A sum of squares for three coupled anharmonic coordinates

(a) A particle in three dimensions has H = −∇² + V with V = x²z²/2 + y⁴ + 2z⁴ − 2y²z + 2x² + 2xy + z² (ħ²/2m = 1). E₀ is its lowest energy. Enclose E₀ between a sum of squares and a Gaussian.
(b) As in (a), with V = 2x²z² + y⁴ + 2z⁴ − 2y²z + 2x² + 2xy + z².
(c) As in (a), with V = 9x²z² + y⁴ + 2z⁴ − 2y²z + 2x² + 2xy + z².

Bounds are rounded outwards (lower ones down, upper ones up). Gaps and percentages come from the rounded numbers as printed.

(a) For any real vector field W, H = ΣAᵢ†Aᵢ + U with Aᵢ = ∂ᵢ + Wᵢ and U = V + div W − |W|². So E₀ ≥ min U.

W = (2x/3, 2y/3, 2z/3) has div W = 2 and |W|² = 4x²/9 + 4y²/9 + 4z²/9, so
  U = x²z²/2 + y⁴ + 2z⁴ − 2y²z + 14x²/9 + 2xy − 4y²/9 + 5z²/9 + 2
    = (y² − z²/2 − z/2 − 13/18)² + (7/4)(z² − z/7 − 1/3)² + x²z²/2 + (yz − y/2)² + (14/9)(x + 9y/14)² + 3y²/28 + (5/7)(z − 28/45)² + 136/135
and E₀ ≥ 136/135 > 1.00.

W = (x, y/2, z) has div W = 5/2 and |W|² = x² + y²/4 + z², so
  U = x²z²/2 + y⁴ + 2z⁴ − 2y²z + x² + 2xy − y²/4 + 5/2
    = (y² − z²/2 − z/4 − 7/8)² + (7/4)(z² − z/14 − 11/28)² + (1/2)(xz + y/2)² + (yz − x/4 − 3y/4)² + (15/16)(x + 13y/15)² + 13y²/120 + (3/7)(z − 5/8)² + 83/64
and E₀ ≥ 83/64 > 1.29.

W = (13x/10 + 2y/5, 2x/5 + 4y/5, 3z/2 − 3/10) has div W = 18/5 and |W|² = 37x²/20 + 42xy/25 + 4y²/5 + 9z²/4 − 9z/10 + 9/100, so
  U = x²z²/2 + y⁴ + 2z⁴ − 2y²z + 3x²/20 + 8xy/25 − 4y²/5 − 5z²/4 + 9z/10 + 351/100
    = (y² − z²/8 − 3z/4 − 11/20)² + (127/64)(z² − 6z/127 − 318/635)² + (1/2)(xz + y/4)² + (1/4)(yz − x/2 − y)² + (7/80)(x + 2y/5)² + 19y²/4000 + (21/635)(z − 2/7)² + 379/140
and E₀ ≥ 379/140 > 2.70.

Upper bound. Let ψ² be Gaussian with covariance C = [[α, κ, 0], [κ, β, 0], [0, 0, δ]] and mean (0, 0, z₀), so that its kinetic energy is tr C⁻¹/4. Here ⟨V⟩ = z₀²α/2 + αδ/2 + 3β² + 2z₀⁴ + 12z₀²δ + 6δ² − 2z₀β + 2α + 2κ + z₀² + δ. With α = 2/5, β = 2/5, δ = 1/5, κ = −1/10 and z₀ = 1/10, E₀ ≤ (2/3 + 2/3 + 5/4) + (21/500 + 12/25 + 1321/5000 − 2/25 + 4/5 − 1/5 + 21/100) = 61493/15000 < 4.10.

So 2.70 ≤ E₀ ≤ 4.10, a gap of 34% of the zero-point energy (4.16). Numerically (uncertified) E₀ ≈ 3.964. On the same scale the lower bounds 1.00, 1.29 and 2.70 miss it by 71%, 64% and 30%, and the upper by 3.3%.

(b) W = (x, y, z) has div W = 3 and |W|² = x² + y² + z², so
  U = 2x²z² + y⁴ + 2z⁴ − 2y²z + x² + 2xy − y² + 3
    = (y² − z²/2 − 5/4)² + (7/4)(z² − 5/14)² + 2(xz + y/4)² + (yz − x/2 − y)² + (3/4)(x + 2y/3)² + y²/24 + 17/14
and E₀ ≥ 17/14 > 1.21.

W = (x, y/2, 3z/2) has div W = 3 and |W|² = x² + y²/4 + 9z²/4, so
  U = 2x²z² + y⁴ + 2z⁴ − 2y²z + x² + 2xy − y²/4 − 5z²/4 + 3
    = (y² − z²/2 − 7/8)² + (7/4)(z² − 17/28)² + 2(xz + y/4)² + (yz − x/2 − y)² + (3/4)(x + 2y/3)² + y²/24 + 89/56
and E₀ ≥ 89/56 > 1.58.

W = (4x/3 + y/3, x/3 + 5y/6, 4z/3 − 1/3) has div W = 7/2 and |W|² = 17x²/9 + 13xy/9 + 29y²/36 + 16z²/9 − 8z/9 + 1/9, so
  U = 2x²z² + y⁴ + 2z⁴ − 2y²z + x²/9 + 5xy/9 − 29y²/36 − 7z²/9 + 8z/9 + 61/18
    = (y² − 3z²/20 − 11z/20 − 277/360)² + (791/400)(z² − 33z/791 − 4831/14238)² + 2(xz + y/12)² + (3/10)(yz − 5x/9 − 3y/2)² + (1/54)(x + 3y/2)² + y²/360 + (65/2373)(z − 16/65)² + 1502/585
and E₀ ≥ 1502/585 > 2.56.

Upper bound. Here ⟨V⟩ = 2z₀²α + 2αδ + 3β² + 2z₀⁴ + 12z₀²δ + 6δ² − 2z₀β + 2α + 2κ + z₀² + δ. With α = 2/5, β = 2/5, δ = 1/5, κ = −1/10 and z₀ = 1/10, E₀ ≤ (2/3 + 2/3 + 5/4) + (21/125 + 12/25 + 1321/5000 − 2/25 + 4/5 − 1/5 + 21/100) = 63383/15000 < 4.23.

So 2.56 ≤ E₀ ≤ 4.23, a gap of 39% of the zero-point energy (4.27). Numerically (uncertified) E₀ ≈ 4.099. On the same scale the lower bounds 1.21, 1.58 and 2.56 miss it by 68%, 59% and 36%, and the upper by 3.1%.

(c) W = (x, y, z) has div W = 3 and |W|² = x² + y² + z², so
  U = 9x²z² + y⁴ + 2z⁴ − 2y²z + x² + 2xy − y² + 3
    = (y² − z²/2 − 19/18)² + (7/4)(z² − 19/63)² + 9(xz + y/9)² + (yz − x − y)² + 979/567
and E₀ ≥ 979/567 > 1.72.

W = (x, 2y/3, 4z/3) has div W = 3 and |W|² = x² + 4y²/9 + 16z²/9, so
  U = 9x²z² + y⁴ + 2z⁴ − 2y²z + x² + 2xy − 4y²/9 − 7z²/9 + 3
    = (y² − z²/2 − 7/9)² + (7/4)(z² − 4/9)² + 9(xz + y/9)² + (yz − x − y)² + 166/81
and E₀ ≥ 166/81 > 2.04.

W = (4x/3 + y/3, x/3 + y, 4z/3 − 1/3) has div W = 11/3 and |W|² = 17x²/9 + 14xy/9 + 10y²/9 + 16z²/9 − 8z/9 + 1/9, so
  U = 9x²z² + y⁴ + 2z⁴ − 2y²z + x²/9 + 4xy/9 − 10y²/9 − 7z²/9 + 8z/9 + 32/9
    = (y² − z²/3 − z/2 − 29/36)² + (17/9)(z² − 3z/34 − 89/204)² + 9(xz + y/36)² + (2/3)(yz − 3x/8 − 3y/4)² + (5/288)(x + 2y)² + 7y²/144 + (7/102)(z − 19/42)² + 1915/756
and E₀ ≥ 1915/756 > 2.53.

W = (4x/3 + y/3, x/3 + 5y/6, 5z/3 − y²/2) has div W = 23/6 and |W|² = y⁴/4 − 5y²z/3 + 17x²/9 + 13xy/9 + 29y²/36 + 25z²/9, so
  U = 9x²z² + 3y⁴/4 + 2z⁴ − y²z/3 + x²/9 + 5xy/9 − 29y²/36 − 16z²/9 + 23/6
    = (3/4)(y² − z²/36 − 28/27)² + (3455/1728)(z² − 944/2073)² + 9(xz + y/144)² + (1/24)(yz − 3x/2 − 4y)² + (5/288)(x + 8y/5)² + 443y²/11520 + 97469/37314
and E₀ ≥ 97469/37314 > 2.61.

Upper bound. Here ⟨V⟩ = 9z₀²α + 9αδ + 3β² + 2z₀⁴ + 12z₀²δ + 6δ² − 2z₀β + 2α + 2κ + z₀² + δ. With α = 1/4, β = 1/3, δ = 1/4, κ = −1/20 and z₀ = 1/20, E₀ ≤ (100/97 + 75/97 + 1) + (909/1600 + 1/3 + 30601/80000 − 1/30 + 1/2 − 1/10 + 101/400) < 4.71.

So 2.61 ≤ E₀ ≤ 4.71, a gap of 45% of the zero-point energy (4.67). Numerically (uncertified) E₀ ≈ 4.543. On the same scale the lower bounds 1.72, 2.04, 2.53 and 2.61 miss it by 60%, 54%, 43% and 41%, and the upper by 3.6%.